4 fermions (3 up, 1 down) with Coulomb, linear and harmonic forces in 2D

In the 2D continuum (ħ = 1), 4 fermions (3 up, 1 down) have H = Σ pᵢ²/2 + Σ (−2/rᵢⱼ + rᵢⱼ + rᵢⱼ²/4), with 6 pairs. Bound the lowest energy E at zero total momentum.

Final and intermediate bounds are rounded outwards (lower ones down, upper ones up), with their coefficients rounded in the safe direction. Gaps come from the printed numbers.

1. Hall and Post's identity. At zero total momentum Σ pᵢ² = Σ (pᵢ − pⱼ)²/4, so H is 1/2 of a sum over pairs of h = −∇² − 4/r + 2r + r²/2. Total spin at least 1 makes at least 3·4·2/8 + 1 = 4 of the 6 pairs triplets on average, and those are odd in r. Odd levels lie higher, so that least number is the worst case.

2. A Coulomb envelope. Positive powers of r are convex in 1/r, so they lie above their tangents, and −∇² − g/r ≥ −g²/(2ℓ + 1)² at angular momentum ℓ.
Touching at r = 0.1, h ≥ −∇² + 0.415 − 4.021/r ≥ 0.415 − 4.021²/1 ≥ −15.754 for even pairs.
Touching at r = 0.8, h ≥ −∇² + 4.16 − 5.792/r ≥ 4.16 − 5.792²/9 ≥ 0.432 for odd pairs.
So E ≥ (−15.754) + 2·0.432 = −14.89.

3. Local energies. If φu > 0 and Q = r(h − ε)(φu)/φ ≥ 0, then h ≥ ε at that angular momentum, by Barta's inequality. The polynomial u is the series solution of Q = 0, cut off and rounded down.
Even pairs are lowest at ℓ = 0.
ε = −16.3, φ = exp(−4.3r − 0.17r²): Q = −ru″ − (1 − 8.6r − 0.68r²)u′ + (0.3 − 1.51r − 0.924r² + 0.3844r³)u.
Then u = 1 + 0.3r gives Q ≥ 1.16r − 1.18r² + 0.107r³ + 0.115r⁴ ≥ r(r − 1.57)²(0.4681 + 0.115r), term by term.
ε = −15.50, φ = exp(−4.3r − 0.17r²): Q = −ru″ − (1 − 8.6r − 0.68r²)u′ + (0.3 − 2.31r − 0.924r² + 0.3844r³)u.
Then u = 1 + 0.3r + 0.09r² gives Q ≥ 0.162r² + 0.0217r³ + 0.0321r⁴ + 0.0345r⁵ ≥ 0.
Odd pairs are lowest at ℓ = 1.
ε = 1.09, φ = r·exp(−1.8r − 0.28r²): Q = −ru″ − (3 − 3.6r − 1.12r²)u′ + (1.4 − 2.09r − 0.016r² + 0.1864r³)u.
Then u = 1 + 0.466r gives Q ≥ 0.002 + 0.24r − 0.4681r² + 0.1789r³ + 0.08686r⁴ ≥ r(r − 0.820)²(0.3213 + 0.08686r), term by term.
The first polynomials give E ≥ (−16.3) + 2·1.09 = −14.12, and the last E ≥ (−15.50) + 2·1.09 = −13.32.

4. A trial state. Fill the unit oscillator's orbitals, labelled by right and left circular quanta: (0,0) (1,0) (0,1) for spin up; (0,0) for spin down. The pair distribution follows from the form factors ⟨a|e^(ik·r)|b⟩, quoted without e^(−x/2), where x = k²/2. Each mode contributes the Laguerre polynomial Lₙ(y) on the diagonal, and the squared modulus (m!/n!)y^(n−m)[Lₘ^(n−m)(y)]² between m < n quanta, with y = x/2. The squared form factors between different orbitals are x/2 for (0,0)(1,0), (0,0)(0,1); x²/4 for (1,0)(0,1).
The diagonal form factors sum to 4 − x, whose square is 16 − 8x + x².
Exchange removes the sum of all squared moduli, 3 + x² (spin up) and 1 (spin down).
Halving the rest, Σ⟨e^(ik·rᵢⱼ)⟩ = (6 − 4x)e^(−x). By Fourier transformation, xʲe^(−x) adds to ⟨rˢ⟩ the Gaussian's value times (−s/2)(1 − s/2)…(j − 1 − s/2).
In Σ⟨1/rᵢⱼ⟩ the powers of x count as 1, 1/2 times √(π/2), which gives (6 − 2)·√(π/2) ≥ 5.0132.
In Σ⟨rᵢⱼ⟩ the powers of x count as 1, −1/2 times √(π/2), which gives (6 + 2)·√(π/2) ≤ 10.027.
In Σ⟨rᵢⱼ²⟩ the powers of x count as 1, −1 times 2, which gives (6 + 4)·2 = 20.
No particle can lose a quantum, so the centre of mass is in its ground state, and the relative motion has the oscillator energy 2 + 3 = 5, half of it kinetic.

5. The upper bound. Stretching that state by t gives ⟨H⟩ ≤ 5/(2t²) − 10.026/t + 10.027t + 5t². At t = 0.4, E ≤ −4.62.

Result: −13.32 ≤ E ≤ −4.62. Relative to the trial state's kinetic energy, (5/2)/0.4² ≈ 15.6, the gaps are 65.8% (Coulomb envelope), 60.9% (first polynomial) and 55.8% (last polynomial). The pair's numerical solution, which guided each ε, would give −13.15 (uncertified).

Second case. 4 fermions (3 up, 1 down) have H = Σ pᵢ²/2 + Σ (1/rᵢⱼ + 2rᵢⱼ + rᵢⱼ²/2), with 6 pairs.

1. Hall and Post's identity. At zero total momentum Σ pᵢ² = Σ (pᵢ − pⱼ)²/4, so H is 1/2 of a sum over pairs of h = −∇² + 2/r + 4r + r². Total spin at least 1 makes at least 3·4·2/8 + 1 = 4 of the 6 pairs triplets on average, and those are odd in r.

2. A Coulomb envelope.
Touching at r = 0.7, h ≥ −∇² + 7.07 − 0.646/r ≥ 7.07 − 0.646²/1 ≥ 6.6526 for even pairs.
Touching at r = 1.03, h ≥ −∇² + 11.4227 − 4.429054/r ≥ 11.4227 − 4.429054²/9 ≥ 9.2430 for odd pairs.
So E ≥ 6.6526 + 2·9.2430 ≥ 25.138.

3. Local energies.
Even pairs are lowest at ℓ = 0.
ε = 8.2, φ = exp(−0.83r − 0.4r²): Q = −ru″ − (1 − 1.66r − 1.6r²)u′ + (2.83 − 7.2889r + 2.672r² + 0.36r³)u.
Then u = 1 + 2.8r gives Q ≥ 0.03 + 5.28r − 13.3r² + 7.84r³ + r⁴ ≥ r(r − 0.75)²(9.34 + r), term by term.
ε = 8.58, φ = exp(−1.5r − 0.4r²): Q = −ru″ − (1 − 3r − 1.6r²)u′ + (3.5 − 9.23r + 1.6r² + 0.36r³)u.
Then u = 1 + 3.5r + 3.38r² gives Q ≥ 7.005r² − 14.43r³ + 6.668r⁴ + 1.216r⁵ ≥ r²(r − 0.88)²(8.80 + 1.216r), term by term.
ε = 8.73, φ = exp(−2r − 0.4r²): Q = −ru″ − (1 − 4r − 1.6r²)u′ + (4 − 11.13r + 0.8r² + 0.36r³)u.
Then u = 1 + 4r + 5.21r² + 2.8r³ gives Q ≥ 0.03r + 7.044r³ − 12.12r⁴ + 4.115r⁵ + 1.008r⁶ ≥ r³(r − 1.060)²(6.2519 + 1.008r), term by term.
Odd pairs are lowest at ℓ = 1.
ε = 10.4, φ = r·exp(−1.2r − 0.4r²): Q = −ru″ − (3 − 2.4r − 1.6r²)u′ + (5.6 − 8.64r + 2.08r² + 0.36r³)u.
Then u = 1 + 1.86r gives Q ≥ 0.02 + 6.24r − 11.02r² + 4.228r³ + 0.6696r⁴ ≥ r(r − 1.05)²(5.634 + 0.6696r), term by term.
ε = 10.64, φ = r·exp(−1.7r − 0.4r²): Q = −ru″ − (3 − 3.4r − 1.6r²)u′ + (7.1 − 10.33r + 1.28r² + 0.36r³)u.
Then u = 1 + 2.366r + 1.814r² gives Q ≥ 0.002 + 0.001r + 5.8394r² − 9.5454r³ + 3.1736r⁴ + 0.65304r⁵ ≥ r²(r − 1.12)²(4.636 + 0.65304r), term by term.
ε = 10.73, φ = r·exp(−2.1r − 0.4r²): Q = −ru″ − (3 − 4.2r − 1.6r²)u′ + (8.3 − 11.94r + 0.64r² + 0.36r³)u.
Then u = 1 + 2.766r + 2.829r² + 1.285r³ gives Q ≥ 0.002 + 0.003r + 0.00886r² + 4.2612r³ − 6.3686r⁴ + 1.8408r⁵ + 0.4626r⁶ ≥ r³(r − 1.2)²(2.95 + 0.4626r), term by term.
The first polynomials give E ≥ 8.2 + 2·10.4 = 29, and the last E ≥ 8.73 + 2·10.73 = 30.19.

4. A trial state. Fill the unit oscillator's orbitals, labelled by right and left circular quanta: (0,0) (1,0) (0,1) for spin up; (0,0) for spin down. The squared form factors between different orbitals are x/2 for (0,0)(1,0), (0,0)(0,1); x²/4 for (1,0)(0,1).
The diagonal form factors sum to 4 − x, whose square is 16 − 8x + x².
Exchange removes the sum of all squared moduli, 3 + x² (spin up) and 1 (spin down).
Halving the rest, Σ⟨e^(ik·rᵢⱼ)⟩ = (6 − 4x)e^(−x).
In Σ⟨1/rᵢⱼ⟩ the powers of x count as 1, 1/2 times √(π/2), which gives (6 − 2)·√(π/2) ≤ 5.0133.
In Σ⟨rᵢⱼ⟩ the powers of x count as 1, −1/2 times √(π/2), which gives (6 + 2)·√(π/2) ≤ 10.027.
In Σ⟨rᵢⱼ²⟩ the powers of x count as 1, −1 times 2, which gives (6 + 4)·2 = 20.
No particle can lose a quantum, so the centre of mass is in its ground state, and the relative motion has the oscillator energy 2 + 3 = 5, half of it kinetic.

5. The upper bound. Stretching that state by t gives ⟨H⟩ ≤ 5/(2t²) + 5.0133/t + 20.054t + 10t². At t = 0.63, E ≤ 30.860.

Result: 30.19 ≤ E ≤ 30.860. Relative to the trial state's kinetic energy, (5/2)/0.63² ≈ 6.30, the gaps are 90.8% (Coulomb envelope), 29.5% (first polynomial) and 10.6% (last polynomial). The pair's numerical solution would give 30.429 (uncertified).